A lower bound worked in full for H₂SiCHCHSiH₂, (4e, 4o)

The model geometry is planar C2h, with these bond lengths in Å: Si1–C1, Si2–C2 1.77; C1–C2 1.42; Si1–H1, Si2–H6 1.45; Si1–H2, Si2–H5 1.45; C1–H3, C2–H4 1.08. Angles: C2–C1–Si1 126°, H3–C1–Si1 118°, H1–Si1–C1 122°, H2–Si1–C1 124°. Dihedrals: Si2–C2–C1–Si1 180°, C2–C1–Si1–H1 180°. H is the Coulomb Hamiltonian of 4 electrons in the 4 natural orbitals of a ¹Ag CASSCF/cc-pVDZ solution, with 21 inner orbitals (10 ag, 1 bg, 1 au, 9 bu) kept full.

Orbitals (C2h labels; main atomic weights):
1 (au): π(Si–C, C–C); C 2p 76%, Si 3p 23%
2 (bg): π(Si–C); Si 3p 73%, C 2p 26%
3 (au): π*(Si–C); Si 3p 77%, C 2p 23%
4 (bg): π*(Si–C, C–C); C 2p 72%, Si 3p 27%

With E_pq = Σ_σ a†_pσ a_qσ, and leaving out the constant energy of the nuclei and inner orbitals, H = Σ h_pq E_pq + ½ Σ (pq|rs)(E_pq E_rs − δ_qr E_ps). The integrals below, rounded to whole millihartrees (mEh), define this finite model, whose lower bounds say nothing about the continuum. Those not related to them by permutation symmetry are zero.
h₁₁ = −1214, h₂₂ = −937, h₃₃ = −821, h₄₄ = −859, h₁₃ = −141, h₂₄ = 140
(11|11) = 354, (22|22) = 246, (33|33) = 241, (44|44) = 352, (11|22) = 265, (11|33) = 256, (11|44) = 344, (22|33) = 239, (22|44) = 263, (33|44) = 258
(12|12) = 67, (13|13) = 50, (14|14) = 74, (23|23) = 65, (24|24) = 54, (34|34) = 68
(11|13) = 74, (11|24) = −79, (12|14) = −43, (12|23) = −34, (12|34) = −63, (13|22) = 16, (13|24) = −49, (13|33) = 15, (13|44) = 72, (14|23) = −24, (14|34) = 40, (22|24) = −23, (23|34) = 36, (24|33) = −16, (24|44) = −79

Enclose its lowest singlet energy E by a trial state and a certificate short enough to check.

Energy bounds are rounded outwards (lower ones down, upper ones up), and floors on eigenvalues and the certificate's constant are rounded down. Gaps come from the printed energies.

The determinant Φ with occupations |2200⟩ has E₀ = 2h₁₁ + 2h₂₂ + (11|11) + (22|22) + 4(11|22) − 2(12|12) = −2776. These orthogonal functions have its spin:
E₃₂²Φ/2, with coupling to Φ (23|23) = 65, lies −2h₂₂ + 2h₃₃ − (22|22) + (33|33) − 4(11|22) + 4(11|33) + 2(12|12) − 2(13|13) = 225 above it
E₃₁E₄₂Φ, with squared norm 4 and coupling to Φ 4(13|24) − 2(14|23) = −148
E₄₁²Φ/2, with coupling to Φ (14|14) = 74
E₃₁²E₄₂²Φ/4, with coupling to Φ 0
On Φ and these, H − E₀ has the lower triangle [0; 65, 225; −148, 174, 2148; 74, 0, 174, 726; 0, 74, −148, 65, 905]. The coefficients 1, −0.32, 0.1, −0.12, 0.05 give E ≤ −2776 − 51.6631/1.1593 ≤ −2820.56. Full CI, which is numerically exact, gives E ≤ −2830.586, so the correlation energy E₀ − E is 54.586 mEh.

On 4 electrons, H is a sum over pairs of K = (h + h′)/3 + v, where h and h′ act on the pair's two electrons and v is their repulsion. A singlet has on average 3 singlet and 3 triplet pairs. Each costs at least K's lowest eigenvalue for its spin (the D condition). The normalized pair 11 has 2×(−1214)/3 + 354 = −455.3, and 12 has (−1214 − 937)/3 + 265 ± 67. Here are K's blocks, as rounded lower triangles, each with a floor on its eigenvalues that was proved by exact elimination.
Singlet 11, 13, 22, 24, 33, 44: [−455.3; 38.2, −372.3; 67.0, −48.1, −378.7; −60.8, −87.0, 33.5, −281.7; 50.0, −45.3, 65.0, 50.9, −306.3; 74.0, 56.6, 54.0, −45.7, 68.0, −220.7] ≥ −527.7
Singlet 12, 14, 23, 34: [−385.0; −75.3, −273.0; −65.0, −112.0, −282.0; −73.0, 65.0, 66.7, −234.0] ≥ −487.9
Triplet 12, 14, 23, 34: [−519.0; 10.7, −421.0; −3.0, −14.0, −412.0; −25.0, −15.0, 5.3, −370.0] ≥ −523.8
Triplet 13, 24: [−472.3; −39.0, −389.7] ≥ −487.9
So E ≥ −3×527.7 − 3×523.8 = −3154.5, a gap of 593% of the correlation energy.

Holes give the Q condition. The full shell has the Fock elements F₁₁ = −1214 + 354 + 2×265 − 67 + 2×256 − 50 + 2×344 − 74 = 679, F₂₂ = −937 + 246 + 2×265 − 67 + 2×239 − 65 + 2×263 − 54 = 657, F₃₃ = −821 + 241 + 2×256 − 50 + 2×239 − 65 + 2×258 − 68 = 743, F₄₄ = −859 + 352 + 2×344 − 74 + 2×263 − 54 + 2×258 − 68 = 1027, F₁₃ = 118 and F₂₄ = −145, and the energy tr(h + F) = −725. Its 4 holes have −F for h and the same repulsion, and form 3 singlet and 3 triplet pairs.
Singlet 11, 13, 22, 24, 33, 44: [−98.7; 49.0, −168.0; 67.0, −48.1, −192.0; −60.8, −87.0, 35.8, −244.3; 50.0, −34.4, 65.0, 50.9, −254.3; 74.0, 56.6, 54.0, −43.4, 68.0, −332.7] ≥ −407.5
Singlet 12, 14, 23, 34: [−113.3; −73.7, −150.7; −57.3, −112.0, −162.7; −73.0, 72.7, 68.3, −264.0] ≥ −367.4
Triplet 12, 14, 23, 34: [−247.3; 12.3, −298.7; −10.7, −14.0, −292.7; −25.0, −7.3, 3.7, −400.0] ≥ −404.3
Triplet 13, 24: [−268.0; −39.0, −352.3] ≥ −367.7
So E ≥ −725 − 3×407.5 − 3×404.3 = −3160.4, a gap of 604%.

Subtracting squares first does better. Let γ_pq = ⟨E_pq⟩ and Γ_pq,rs = Σ_στ ⟨a†_pσ a†_qτ a_sτ a_rσ⟩ = Γ_qp,sr = Γ_rs,pq in a real state, so that ⟨H⟩ = Σ h_pq γ_pq + ½ Σ (pr|qs) Γ_pq,rs. ‖B‖² is ⟨B†B⟩ summed over any spin components, P†_pq = a†_p↑a†_q↓ + a†_q↑a†_p↓ (one term if p = q), and σ_pq = a†_p σ a_q with Pauli's matrices.
s₁ = ‖E₃₄ − 0.86E₁₂ + 0.45E₄₃ − 0.32E₂₁‖² = 0.1024γ₁₁ + 0.7396γ₂₂ + 0.2025γ₃₃ + γ₄₄ + 0.842Γ₁₂,₂₁ + 1.2025Γ₃₄,₄₃ + 0.5504Γ₁₁,₂₂ − 1.414Γ₁₃,₂₄ − 2.008Γ₁₄,₂₃ + 0.9Γ₃₃,₄₄
s₂ = ‖P†₁₄ − 0.47P†₁₂ + 0.13P†₃₄‖² = 2.4756 − 1.2209γ₁₁ − 0.2209γ₂₂ − 0.0169γ₃₃ − 1.0169γ₄₄ − 0.26γ₁₃ + 0.94γ₂₄ + 0.2209Γ₁₂,₁₂ + 0.2209Γ₁₂,₂₁ + Γ₁₄,₁₄ + Γ₁₄,₄₁ + 0.0169Γ₃₄,₃₄ + 0.0169Γ₃₄,₄₃ − 0.94Γ₁₂,₁₄ − 0.1222Γ₁₂,₃₄ − 0.94Γ₁₂,₄₁ − 0.1222Γ₁₂,₄₃ + 0.26Γ₁₄,₃₄ + 0.26Γ₁₄,₄₃
s₃ = ‖P†₂₂ − 0.63P†₁₃ + 0.35P†₃₃ + 0.19P†₂₄‖² = 1.9885 − 0.3969γ₁₁ − 1.0361γ₂₂ − 0.5194γ₃₃ − 0.0361γ₄₄ + 0.441γ₁₃ − 0.38γ₂₄ + 0.3969Γ₁₃,₁₃ + 0.3969Γ₁₃,₃₁ + 0.5Γ₂₂,₂₂ + 0.0361Γ₂₄,₂₄ + 0.0361Γ₂₄,₄₂ + 0.06125Γ₃₃,₃₃ − 1.26Γ₁₃,₂₂ − 0.2394Γ₁₃,₂₄ − 0.441Γ₁₃,₃₃ − 0.2394Γ₁₃,₄₂ + 0.38Γ₂₂,₂₄ + 0.35Γ₂₂,₃₃ + 0.133Γ₂₄,₃₃
s₄ = ‖E₂₄ − 0.84E₁₃ − 0.28E₃₁ + 0.27E₄₂‖² = 0.0784γ₁₁ + 0.0729γ₂₂ + 0.7056γ₃₃ + γ₄₄ + 0.784Γ₁₃,₃₁ + 1.0729Γ₂₄,₄₂ + 0.4704Γ₁₁,₃₃ − 1.0136Γ₁₂,₃₄ − 1.8312Γ₁₄,₃₂ + 0.54Γ₂₂,₄₄
s₅ = ‖P†₁₁ + 0.7P†₂₂ + 0.33P†₃₃ + 0.22P†₄₄‖² = 1.6473 − γ₁₁ − 0.49γ₂₂ − 0.1089γ₃₃ − 0.0484γ₄₄ + 0.5Γ₁₁,₁₁ + 0.245Γ₂₂,₂₂ + 0.05445Γ₃₃,₃₃ + 0.0242Γ₄₄,₄₄ + 0.7Γ₁₁,₂₂ + 0.33Γ₁₁,₃₃ + 0.22Γ₁₁,₄₄ + 0.231Γ₂₂,₃₃ + 0.154Γ₂₂,₄₄ + 0.0726Γ₃₃,₄₄
s₆ = ‖σ₄₄ + 0.64σ₁₁ + 0.59σ₃₃‖² = 1.2288γ₁₁ + 1.0443γ₃₃ + 3γ₄₄ − 1.2288Γ₁₁,₁₁ − 0.7552Γ₁₃,₁₃ − 1.5104Γ₁₃,₃₁ − 1.28Γ₁₄,₁₄ − 2.56Γ₁₄,₄₁ − 1.0443Γ₃₃,₃₃ − 1.18Γ₃₄,₃₄ − 2.36Γ₃₄,₄₃ − 3Γ₄₄,₄₄
s₇ = ‖σ₁₄ + 0.33σ₂₁ − 0.14σ₄₁ + 0.13σ₃₂‖² = 0.3855γ₁₁ + 0.0507γ₂₂ + 3γ₄₄ − 0.2178Γ₁₂,₁₂ − 0.1089Γ₁₂,₂₁ − 2.0392Γ₁₄,₁₄ − 1.0196Γ₁₄,₄₁ − 0.0338Γ₂₃,₂₃ − 0.0169Γ₂₃,₃₂ − 1.98Γ₁₁,₂₄ + 0.84Γ₁₁,₄₄ + 0.1848Γ₁₂,₁₄ − 0.52Γ₁₂,₃₄ + 0.0924Γ₁₂,₄₁ − 0.26Γ₁₂,₄₃ − 0.2574Γ₁₃,₂₂ + 0.0728Γ₁₃,₂₄ + 0.0364Γ₁₃,₄₂
s₈ = ‖P†₂₃ − 0.77P†₁₂ + 0.19P†₃₄‖² = 3.258 − 0.5929γ₁₁ − 1.5929γ₂₂ − 1.0361γ₃₃ − 0.0361γ₄₄ + 1.54γ₁₃ − 0.38γ₂₄ + 0.5929Γ₁₂,₁₂ + 0.5929Γ₁₂,₂₁ + Γ₂₃,₂₃ + Γ₂₃,₃₂ + 0.0361Γ₃₄,₃₄ + 0.0361Γ₃₄,₄₃ − 1.54Γ₁₂,₂₃ − 1.54Γ₁₂,₃₂ − 0.2926Γ₁₂,₃₄ − 0.2926Γ₁₂,₄₃ + 0.38Γ₂₃,₃₄ + 0.38Γ₂₃,₄₃
s₉ = ‖P†₁₁ + 0.43P†₁₃ + 0.2P†₄₄ − 0.19P†₂₄‖² = 1.482 − 1.1849γ₁₁ − 0.0361γ₂₂ − 0.1849γ₃₃ − 0.0761γ₄₄ − 0.86γ₁₃ + 0.076γ₂₄ + 0.5Γ₁₁,₁₁ + 0.1849Γ₁₃,₁₃ + 0.1849Γ₁₃,₃₁ + 0.0361Γ₂₄,₂₄ + 0.0361Γ₂₄,₄₂ + 0.02Γ₄₄,₄₄ + 0.86Γ₁₁,₁₃ − 0.38Γ₁₁,₂₄ + 0.2Γ₁₁,₄₄ − 0.1634Γ₁₃,₂₄ − 0.1634Γ₁₃,₄₂ + 0.172Γ₁₃,₄₄ − 0.076Γ₂₄,₄₄
s₁₀ = ‖σ₁₁ − 0.96σ₄₄ + 0.54σ₃₃‖² = 3γ₁₁ + 0.8748γ₃₃ + 2.7648γ₄₄ − 3Γ₁₁,₁₁ − 1.08Γ₁₃,₁₃ − 2.16Γ₁₃,₃₁ + 1.92Γ₁₄,₁₄ + 3.84Γ₁₄,₄₁ − 0.8748Γ₃₃,₃₃ + 1.0368Γ₃₄,₃₄ + 2.0736Γ₃₄,₄₃ − 2.7648Γ₄₄,₄₄

In ⟨H⟩ − 39s₁ − 83.1s₂ − 41s₃ − 40s₄ − 55s₅ − 6.9s₆ − 29s₇ − 37.6s₈ − 48s₉ − 3.3s₁₀, these coefficients change:
constant: −2.4756×83.1 − 1.9885×41 − 1.6473×55 − 3.258×37.6 − 1.482×48 ≥ −571.49
γ₁₁: −1214 − 0.1024×39 + 1.2209×83.1 + 0.3969×41 − 0.0784×40 + 55 − 1.2288×6.9 − 0.3855×29 + 0.5929×37.6 + 1.1849×48 − 3×3.3 ≈ −998.79
γ₂₂: −937 − 0.7396×39 + 0.2209×83.1 + 1.0361×41 − 0.0729×40 + 0.49×55 − 0.0507×29 + 1.5929×37.6 + 0.0361×48 ≈ −820.82
γ₃₃: −821 − 0.2025×39 + 0.0169×83.1 + 0.5194×41 − 0.7056×40 + 0.1089×55 − 1.0443×6.9 + 1.0361×37.6 + 0.1849×48 − 0.8748×3.3 ≈ −790.69
γ₄₄: −859 − 39 + 1.0169×83.1 + 0.0361×41 − 40 + 0.0484×55 − 3×6.9 − 3×29 + 0.0361×37.6 + 0.0761×48 − 2.7648×3.3 ≈ −961.17
γ₁₃: −282 + 0.26×83.1 − 0.441×41 − 1.54×37.6 + 0.86×48 ≈ −295.1
γ₂₄: 280 − 0.94×83.1 + 0.38×41 + 0.38×37.6 − 0.076×48 ≈ 228.11
Γ₁₁,₁₁: 177 − 0.5×55 + 1.2288×6.9 − 0.5×48 + 3×3.3 ≈ 143.88
Γ₁₂,₁₂: 265 − 0.2209×83.1 + 0.2178×29 − 0.5929×37.6 ≈ 230.67
Γ₁₂,₂₁: 67 − 0.842×39 − 0.2209×83.1 + 0.1089×29 − 0.5929×37.6 ≈ −3.33
Γ₁₃,₁₃: 256 − 0.3969×41 + 0.7552×6.9 − 0.1849×48 + 1.08×3.3 ≈ 239.63
Γ₁₃,₃₁: 50 − 0.3969×41 − 0.784×40 + 1.5104×6.9 − 0.1849×48 + 2.16×3.3 ≈ 11.04
Γ₁₄,₁₄: 344 − 83.1 + 1.28×6.9 + 2.0392×29 − 1.92×3.3 ≈ 322.53
Γ₁₄,₄₁: 74 − 83.1 + 2.56×6.9 + 1.0196×29 − 3.84×3.3 ≈ 25.46
Γ₂₂,₂₂: 123 − 0.5×41 − 0.245×55 ≈ 89.03
Γ₂₃,₂₃: 239 + 0.0338×29 − 37.6 ≈ 202.38
Γ₂₃,₃₂: 65 + 0.0169×29 − 37.6 ≈ 27.89
Γ₂₄,₂₄: 263 − 0.0361×41 − 0.0361×48 ≈ 259.79
Γ₂₄,₄₂: 54 − 0.0361×41 − 1.0729×40 − 0.0361×48 ≈ 7.87
Γ₃₃,₃₃: 120.5 − 0.06125×41 − 0.05445×55 + 1.0443×6.9 + 0.8748×3.3 ≈ 125.09
Γ₃₄,₃₄: 258 − 0.0169×83.1 + 1.18×6.9 − 0.0361×37.6 − 1.0368×3.3 ≈ 259.96
Γ₃₄,₄₃: 68 − 1.2025×39 − 0.0169×83.1 + 2.36×6.9 − 0.0361×37.6 − 2.0736×3.3 ≈ 27.78
Γ₄₄,₄₄: 176 − 0.0242×55 + 3×6.9 − 0.02×48 + 2.7648×3.3 ≈ 203.53
Γ₁₁,₁₃: 148 − 0.86×48 = 106.72
Γ₁₁,₂₂: 67 − 0.5504×39 − 0.7×55 ≈ 7.03
Γ₁₁,₂₄: −86 + 1.98×29 + 0.38×48 = −10.34
Γ₁₁,₃₃: 50 − 0.4704×40 − 0.33×55 ≈ 13.03
Γ₁₁,₄₄: 74 − 0.22×55 − 0.84×29 − 0.2×48 = 27.94
Γ₁₂,₁₄: −158 + 0.94×83.1 − 0.1848×29 ≈ −85.25
Γ₁₂,₂₃: −68 + 1.54×37.6 ≈ −10.1
Γ₁₂,₃₂: 32 + 1.54×37.6 ≈ 89.9
Γ₁₂,₃₄: −98 + 0.1222×83.1 + 1.0136×40 + 0.52×29 + 0.2926×37.6 ≈ −21.22
Γ₁₂,₄₁: −86 + 0.94×83.1 − 0.0924×29 ≈ −10.57
Γ₁₂,₄₃: −48 + 0.1222×83.1 + 0.26×29 + 0.2926×37.6 ≈ −19.3
Γ₁₃,₂₂: −68 + 1.26×41 + 0.2574×29 ≈ −8.88
Γ₁₃,₂₄: −126 + 1.414×39 + 0.2394×41 − 0.0728×29 + 0.1634×48 ≈ −55.31
Γ₁₃,₃₃: 30 + 0.441×41 ≈ 48.08
Γ₁₃,₄₂: −48 + 0.2394×41 − 0.0364×29 + 0.1634×48 ≈ −31.4
Γ₁₃,₄₄: 80 − 0.172×48 ≈ 71.74
Γ₁₄,₂₃: −126 + 2.008×39 ≈ −47.69
Γ₁₄,₃₂: −98 + 1.8312×40 ≈ −24.75
Γ₁₄,₃₄: 144 − 0.26×83.1 ≈ 122.39
Γ₁₄,₄₃: 80 − 0.26×83.1 ≈ 58.39
Γ₂₂,₂₄: −46 − 0.38×41 = −61.58
Γ₂₂,₃₃: 65 − 0.35×41 − 0.231×55 ≈ 37.95
Γ₂₂,₄₄: 54 − 0.54×40 − 0.154×55 = 23.93
Γ₂₃,₃₄: 72 − 0.38×37.6 ≈ 57.71
Γ₂₃,₄₃: −32 − 0.38×37.6 ≈ −46.29
Γ₂₄,₃₃: 72 − 0.133×41 ≈ 66.55
Γ₂₄,₄₄: −158 + 0.076×48 ≈ −154.35
Γ₃₃,₄₄: 68 − 0.9×39 − 0.0726×55 ≈ 28.91
Sharing each, unrounded, among its equal moments gives new integrals, and a new K.
Singlet 11, 13, 22, 24, 33, 44: [−378.10; 5.91, −345.83; 7.03, −6.28, −369.16; −7.31, −43.35, 10.22, −326.34; 13.03, −35.56, 37.95, 47.06, −276.96; 27.94, 50.73, 23.93, −55.38, 28.91, −233.71] ≥ −384.30
Singlet 12, 14, 23, 34: [−379.20; −9.89, −305.33; −9.28, −36.22, −306.90; −20.26, 41.21, 43.73, −296.21] ≥ −384.05
Triplet 12, 14, 23, 34: [−372.54; 0.68, −356.25; −0.82, −11.47, −362.68; −0.96, −17.18, 13.98, −351.78] ≥ −372.65
Triplet 13, 24: [−367.91; −11.95, −342.08] ≥ −372.60
So E ≥ −571.49 − 3×384.30 − 3×372.65 = −2842.34, a gap of 22%, and with the short trial state −2842.34 ≤ E ≤ −2820.56.

What each square buys, with the weights optimized afresh each time:
square | E ≥ with those up to it | E ≥ with all but it
s₁ | −3055 | −2921.0
s₂ | −2997.5 | −2929.4
s₃ | −2950.8 | −2866.7
s₄ | −2935.5 | −2901.9
s₅ | −2929.4 | −2889.9
s₆ | −2910.5 | −2853.8
s₇ | −2897.4 | −2879.9
s₈ | −2884.3 | −2897.0
s₉ | −2858.9 | −2877.8
s₁₀ | −2841.7 | −2858.9

A semidefinite program over all squares of aa, a†a† and a†a (DQG) certifies −2833.04 (a gap of 4.5%, in 0.02 s). Adding T1 and T2′, the sums of two squares of cubic operators whose three-electron terms cancel, gives −2830.587 (within 0.002 mEh).